18 particles with the screened vortex repulsion K₀(2r) in a periodic 2D cell

18 identical classical particles lie in a periodic cell of area 18, which is a √3 : 2 rectangle. They and their images interact by v(r) = K₀(2r). Enclose e₀, the least value of the energy per particle e.

Bounds, including those on the frustration, are rounded outwards (lower ones down, upper ones up). Gaps come from the printed bounds.

The edges are 3.948, 4.559, and the wave exp(2πik·x) with indices (n₁ n₂) has k² = q/62.354, where q = 4n₁² + 3n₂². Take Ewald's split v = s + w with s = ∫ exp(−τr²) exp(−1/τ) dτ/(2τ) over τ > π, and let a hat denote the Fourier transform. Then e = b + ½ Σ s(r) + ½ Σ m ŵ(k). The first sum is over a particle's partners and images, averaged over particles, and the second over k ≠ 0, with m = |Σ exp(2πik·x)|²/324. The constant is b = [ŵ(0) − w(0)]/2 = 0.355735. Both sums are nonnegative, so e₀ ≥ 0.3557.

A Bravais lattice fits if its reciprocal basis has integer indices with determinant ±18. The best found are:
basis | q | first three r (partners) | ½ Σ s | ½ Σ m ŵ | e, at most
(3 −3) (4 2) | 63, 76 | 1.005 (2), 1.104 (2), 1.126 (2) | 0.00730 | 0.00784 | 0.37088
(2 4) (4 −1) | 64, 67 | 1.013 (2), 1.037 (2), 1.208 (2) | 0.00763 | 0.00821 | 0.37158
(3 3) (2 −4) | 63, 64 | 1.005 (2), 1.013 (2), 1.285 (2) | 0.00819 | 0.00883 | 0.37276
(3 3) (3 −3) | 63, 63 | 1.005 (4), 1.316 (2), 1.52 (2) | 0.00836 | 0.00902 | 0.37312
None of 304 numerical descents beats the first.

Following Delsarte and Yudin, move a function g(x) = Σ g_k cos(2πk·x)/18 from the first sum to the second. Both stay nonnegative if g lies below s summed over images and g_k ≥ −ŵ(k), and the bound rises by [g₀ − g(0)]/2. Linear programs find g, and Taylor bounds on boxes prove the inequality. Gaps are relative to the 0.0151 between b and the upper bound. Unused waves have g_k = 0, so their ½ Σ m ŵ is dropped, which is listed for the best trial on the same scale. The relaxed (dual) optimum can give an unused wave an impossible m ≤ −0.002, and the first with k² < 5.5 is named.
q up to | waves | lower bound | gap | dropped | violated | seconds
19 | 20 | 0.3583 | 83% | 52% | m(0 3) = −0.029 | 0.2
39 | 36 | 0.36146 | 62% | 52% | m(2 3) = −0.55 | 0.2
67 | 64 | 0.36546 | 36% | 23% | m(5 0) = −0.022 | 0.4
139 | 122 | 0.37026 | 4.1% | under 0.1% | m(3 6) = −0.064 | 0.3
208 | 194 | 0.37042 | 3.0% | under 0.1% | m(6 5) = −0.015 | 0.9
307 | 284 | 0.37043 | 3.0% | under 0.1% | m(9 1) = −0.081 | 0.7
So 0.37043 ≤ e₀ ≤ 0.37088.

Some waves of the best certificate, with m averaged over those related by symmetry (uncertified; 0 means zero within the solvers' tolerance):
indices | number | q | k | ŵ | ŵ + g_k | m, relaxed | m, trial
(0 1) | 2 | 3 | 0.219 | 0.666 | 0.671 | 0 | 0
(1 0) | 2 | 4 | 0.253 | 0.572 | 0.576 | 0 | 0
(1 1) | 4 | 7 | 0.335 | 0.381 | 0.381 | 0 | 0
(3 0) | 2 | 36 | 0.760 | 0.0278 | 0.0192 | 0 | 0
(3 1) | 4 | 39 | 0.791 | 0.0223 | 0.0137 | 0 | 0
(2 3) | 4 | 43 | 0.830 | 0.0168 | 0.00827 | 0 | 0
(0 4) | 2 | 48 | 0.877 | 0.0118 | 0.00344 | 0 | 0
(3 2) | 4 | 48 | 0.877 | 0.0118 | 0.00428 | 0 | 0
(1 4) | 4 | 52 | 0.913 | 0.00901 | 0.00193 | 0 | 0
(3 3) | 4 | 63 | 1.005 | 0.00436 | 0 | 0.26 | 0.50
(2 4) | 4 | 64 | 1.013 | 0.00408 | 0 | 0.10 | 0
(4 0) | 2 | 64 | 1.013 | 0.00408 | 0 | 0.015 | 0
(4 1) | 4 | 67 | 1.037 | 0.00337 | 0 | 0.16 | 0
(0 5) | 2 | 75 | 1.097 | 0.00203 | 0 | 0.32 | 0
(4 2) | 4 | 76 | 1.104 | 0.00191 | 0 | 0.40 | 0.50
(1 5) | 4 | 79 | 1.126 | 0.00158 | 0 | 0.29 | 0.50
(3 4) | 4 | 84 | 1.161 | 0.00116 | 0 | 0.16 | 0
(2 5) | 4 | 91 | 1.208 | 0.000757 | 0.00020 | 0 | 0
(4 3) | 4 | 91 | 1.208 | 0.000757 | 0.00016 | 0 | 0
(5 0) | 2 | 100 | 1.266 | 0.000440 | 0.00024 | 0 | 0
Over all waves, and from unrounded values, the trial's ½ Σ (ŵ + g_k) m is under 1% of the gap, and its pairs' s − g is the rest.

The infinite triangular crystal has e = 0.369938. This cell provably frustrates it, by between 0.00049 and 0.00095 per particle.